Temple and Lehmann bounds for the Cornell potential for strangeonium in the s wave

In the continuum in three dimensions, H = −2∇² + V(r), in GeV and GeV⁻¹, for two quarks of mass 0.5, with V(r) = −0.25/r + 0.2r. Bound the lowest level E with ℓ = 0, using N-term polynomials in r times r e^(−0.4r) or in r² times r e^(−0.06r²) as reduced radial functions. Errors are relative to the kinetic energy.

Bounds are rounded outwards (lower ones down, upper ones up), and Temple's parameter ρ is rounded down. Errors and the gap come from the printed numbers.

Temple's bound, E ≥ ⟨H⟩ − σ²/(ρ − ⟨H⟩) with σ² = ⟨H²⟩ − ⟨H⟩², follows from (H − E)(H − ρ) ≥ 0. It needs a ρ above ⟨H⟩ and no higher than the rest of this sector's spectrum. Interval arithmetic shows V ≥ 2.5061 − 0.00382278/sinh²(0.13r) − 2.376478 sech²(0.13r). That Pöschl–Teller potential, a constant plus 2[α²s(s − 1)/sinh²(αr) − α²b(b + 1) sech²(αr)] with α = 0.13, s = 0.87 and b = 7.9, adds 2[−α²(b − s − 2n)²] to that constant for n nodes. It therefore has its second level at 2.5061 + 2[−(0.13·5.03)²] ≈ 1.6509, so take ρ = 1.65. For reference, node counting gives 0.9075736 < E < 0.9075737, with a kinetic energy near 0.371. The tables give the N-term Ritz upper bound, that state's variance and Temple bound, and Lehmann's lower bound. Brackets give errors from the middle of the node count's interval.

For u = r e^(−0.4r), Hu/u = 1.35/r − 0.32 + 0.2r. ⟨1/r⟩ = 2/5 = 0.4 and ⟨r⟩ = 15/4 = 3.75, so ⟨H⟩ ≈ 0.970000. The square is 1.8225/r² − 0.864/r + 0.6424 − 0.128r + 0.04r², so ⟨H²⟩ ≈ 0.5832 − 0.3456 + 0.6424 − 0.4800 + 0.7500 ≈ 1.1500 and σ² ≈ 0.2091. Temple subtracts 0.2091/0.6800 ≈ 0.3075.
With u normalized and ru added, the matrices of 1, H and H² are S ≈ [[1, 3.75], [3.75, 18.75]], H ≈ [[0.97, 3.9], [3.9, 24.5]] and G ≈ [[1.15, 4.0975], [4.0975, 38.0637]]. From the unrounded entries, Ritz's equation is λ² − 2.86667λ + 1.82507 ≈ 0. Lehmann's bound, the best Temple bound in the span, is the root below ρ of det(G − ρH − λ(H − ρS)), here λ² − 7.23648λ + 5.14545 ≈ 0.
N | Ritz | its σ² | its Temple bound | Lehmann
1 | 0.970 (17%) | 0.209 | 0.662 (66%) | 0.662 (66%)
2 | 0.955 (13%) | 0.327 | 0.484 (114%) | 0.799 (29%)
3 | 0.930 (6.0%) | 0.0968 | 0.795 (30%) | 0.895 (3.4%)
4 | 0.91101 (0.93%) | 0.00918 | 0.8985 (2.4%) | 0.9043 (0.88%)
6 | 0.90835 (0.21%) | 0.0136 | 0.890 (4.7%) | 0.9057 (0.51%)
8 | 0.907640 (0.018%) | 0.000352 | 0.90716 (0.11%) | 0.90737 (0.055%)
At N = 8 (80 ms), the Ritz state's innermost 1% of probability carries 21% of σ², and its outermost 1% carries 62%. The node count's ρ = 1.692 would take Lehmann's bound to 0.907547 (0.0072%).

For u = r e^(−0.06r²), Hu/u = −0.25/r + 0.72 + 0.2r − 0.0288r². ⟨1/r⟩ = 0.4√3/√π ≈ 0.390882, ⟨r⟩ = 10√3/(3√π) ≈ 3.25735 and ⟨r²⟩ = 25/2 = 12.5, so ⟨H⟩ ≈ 0.9137495. The square is 0.0625/r² − 0.36/r + 0.4184 + 0.3024r − 0.001472r² − 0.01152r³ + 0.00082944r⁴, so ⟨H²⟩ ≈ 0.015000 − 0.140718 + 0.418400 + 0.985023 − 0.018400 − 0.625411 + 0.216000 ≈ 0.849894 and σ² ≈ 0.014956. Temple subtracts 0.014956/0.73625 ≈ 0.02031.
Adding r²u gives S ≈ [[1, 12.5], [12.5, 260.417]], H ≈ [[0.91375, 11.5435], [11.5435, 326.624]] and G ≈ [[0.849894, 10.935], [10.935, 458.588]]. From the unrounded entries, Ritz's equation is λ² − 2.64952λ + 1.58592 ≈ 0. Lehmann's is λ² − 3.09242λ + 1.96465 ≈ 0.
N | Ritz | its σ² | its Temple bound | Lehmann
1 | 0.9138 (1.7%) | 0.0150 | 0.893 (3.9%) | 0.893 (3.9%)
2 | 0.9136 (1.6%) | 0.0148 | 0.893 (3.9%) | 0.893 (3.9%)
3 | 0.90896 (0.37%) | 0.00748 | 0.8988 (2.4%) | 0.9009 (1.8%)
4 | 0.90848 (0.24%) | 0.00622 | 0.9000 (2.0%) | 0.9010 (1.8%)
6 | 0.90794 (0.099%) | 0.00427 | 0.9021 (1.5%) | 0.9028 (1.3%)
8 | 0.907771 (0.053%) | 0.003393 | 0.9031 (1.2%) | 0.9036 (1.1%)
At N = 8 (0.1 s), the Ritz state's innermost 1% of probability carries 77% of σ², and its outermost 1% carries 2%.

With ρ = 1.65, the tables give at best 0.90737 ≤ E ≤ 0.907640, a gap of 0.073%.